Euler–Rayleigh sums for a confined well in four dimensions

(a) A particle in four dimensions is kept in r < 1, with ψ = 0 at r = 1. It has H = p² − λv, with ħ = 1 and v = 1 − r⁴. Enclose the coupling λ₁ above which it has a negative level. Also bound the next such coupling λ₂ with the same symmetry.
(b) Enclose the coupling λ₁ above which it has a negative level with angular momentum ℓ = 1. The rest is as in (a).
(c) Enclose the coupling λ₁ above which it has a negative level with angular momentum ℓ = 3. The rest is as in (a).

Bounds are rounded outwards (lower ones down, upper ones up). Gaps and percentages come from the rounded numbers as printed.

(a) The lowest state f is radial. Here ∇²f = f″ + 3f′/r, with weight r³. The wall sets f(1) = 0. The regular solution of −∇²f = λvf is Σ(−λ)ᵏfₖ, with f₀ = 1, and each rⁿ in vfₖ puts rⁿ⁺²/((n + 2)(n + 4)) into fₖ₊₁. With cₖ = fₖ(1), Σ(−λ)ᵏcₖ is entire of order ½ and equals Π(1 − λ/λⱼ). Newton's identities give sₖ = Σλⱼ⁻ᵏ, and sₖ^(−1/k) < λ₁ < sₖ₋₁/sₖ.

Order 1:
  f₁ = r²/8 − r⁶/48
  c₁ = 1/8 − 1/48 = 5/48
  s₁ = c₁ = 5/48
so λ₁ ≥ 9.6.

Order 2:
  f₂ = r⁴/192 − 7r⁸/3840 + r¹²/8064
  c₂ = 1/192 − 7/3840 + 1/8064 = 283/80640
  s₂ = c₁s₁ − 2c₂ = 25/2304 − 283/40320 = 103/26880
so λ₁ ≥ 16.15 and λ₁ ≤ 27.19.

Order 3:
  f₃ = r⁶/9216 − 3r¹⁰/51200 + 157r¹⁴/18063360 − r¹⁸/2903040
  c₃ = 1/9216 − 3/51200 + 157/18063360 − 1/2903040 = 47357/812851200
  s₃ = c₁s₂ − c₂s₁ + 3c₃ = 103/258048 − 283/774144 + 47357/270950400 = 2091/10035200
so λ₁ ≥ 16.86 and λ₁ ≤ 18.39.

So 16.86 ≤ λ₁ ≤ 18.39, a gap of 9.0% of λ₁ itself. Numerically (uncertified) λ₁ ≈ 17.010. On the same scale the lower bounds 9.60, 16.15 and 16.86 miss it by 44%, 5.1% and 0.88%, and the upper bounds 27.19 and 18.39 by 60% and 8.1%.

Removing the first term from s₂, which works best, gives λ₂ ≥ (103/26880 − 1/18.39²)^(−1/2) ≥ 33.8, against about 60.1 (uncertified).

(b) Writing ψ = rYf(r), with Y a spherical harmonic, makes f a radial function in 6 dimensions, with ∇²f = f″ + 5f′/r and weight r⁵. The regular solution of −∇²f = λvf is Σ(−λ)ᵏfₖ, with f₀ = 1, and each rⁿ in vfₖ puts rⁿ⁺²/((n + 2)(n + 6)) into fₖ₊₁.

Order 1:
  f₁ = r²/12 − r⁶/60
  c₁ = 1/12 − 1/60 = 1/15
  s₁ = c₁ = 1/15
so λ₁ ≥ 15.

Order 2:
  f₂ = r⁴/384 − r⁸/960 + r¹²/11520
  c₂ = 1/384 − 1/960 + 1/11520 = 19/11520
  s₂ = c₁s₁ − 2c₂ = 1/225 − 19/5760 = 11/9600
so λ₁ ≥ 29.5 and λ₁ ≤ 58.2.

Order 3:
  f₃ = r⁶/23040 − r¹⁰/38400 + 13r¹⁴/2903040 − r¹⁸/4561920
  c₃ = 1/23040 − 1/38400 + 13/2903040 − 1/4561920 = 863/39916800
  s₃ = c₁s₂ − c₂s₁ + 3c₃ = 11/144000 − 19/172800 + 863/13305600 = 347/11088000
so λ₁ ≥ 31.73 and λ₁ ≤ 36.62.

So 31.73 ≤ λ₁ ≤ 36.62, a gap of 15% of λ₁ itself. Numerically (uncertified) λ₁ ≈ 32.335. On the same scale the lower bounds 15.00, 29.50 and 31.73 miss it by 54%, 8.8% and 1.9%, and the upper bounds 58.20 and 36.62 by 80% and 13%.

Removing the first term from s₂, which works best, gives λ₂ ≥ (11/9600 − 1/36.62²)^(−1/2) ≥ 49.9, against about 88.5 (uncertified).

(c) Writing ψ = r³Yf(r), with Y a spherical harmonic, makes f a radial function in 10 dimensions, with ∇²f = f″ + 9f′/r and weight r⁹. The regular solution of −∇²f = λvf is Σ(−λ)ᵏfₖ, with f₀ = 1, and each rⁿ in vfₖ puts rⁿ⁺²/((n + 2)(n + 10)) into fₖ₊₁.

Order 1:
  f₁ = r²/20 − r⁶/84
  c₁ = 1/20 − 1/84 = 4/105
  s₁ = c₁ = 4/105
so λ₁ ≥ 26.2.

Order 2:
  f₂ = r⁴/960 − 13r⁸/26880 + r¹²/20160
  c₂ = 1/960 − 13/26880 + 1/20160 = 7/11520
  s₂ = c₁s₁ − 2c₂ = 16/11025 − 7/5760 = 37/156800
so λ₁ ≥ 65 and λ₁ ≤ 162.

Order 3:
  f₃ = r⁶/80640 − 41r¹⁰/4838400 + 43r¹⁴/24837120 − r¹⁸/9434880
  c₃ = 1/80640 − 41/4838400 + 43/24837120 − 1/9434880 = 2521/454053600
  s₃ = c₁s₂ − c₂s₁ + 3c₃ = 37/4116000 − 1/43200 + 2521/151351200 = 8821/3531528000
so λ₁ ≥ 73.7 and λ₁ ≤ 94.5.

So 73.7 ≤ λ₁ ≤ 94.5, a gap of 27% of λ₁ itself. Numerically (uncertified) λ₁ ≈ 77.21. On the same scale the lower bounds 26.2, 65.0 and 73.7 miss it by 66%, 16% and 4.5%, and the upper bounds 162.0 and 94.5 by 110% and 22%.

Removing the first term from s₃, which works best, gives λ₂ ≥ (8821/3531528000 − 1/94.5³)^(−1/3) ≥ 91.3, against about 159.5 (uncertified).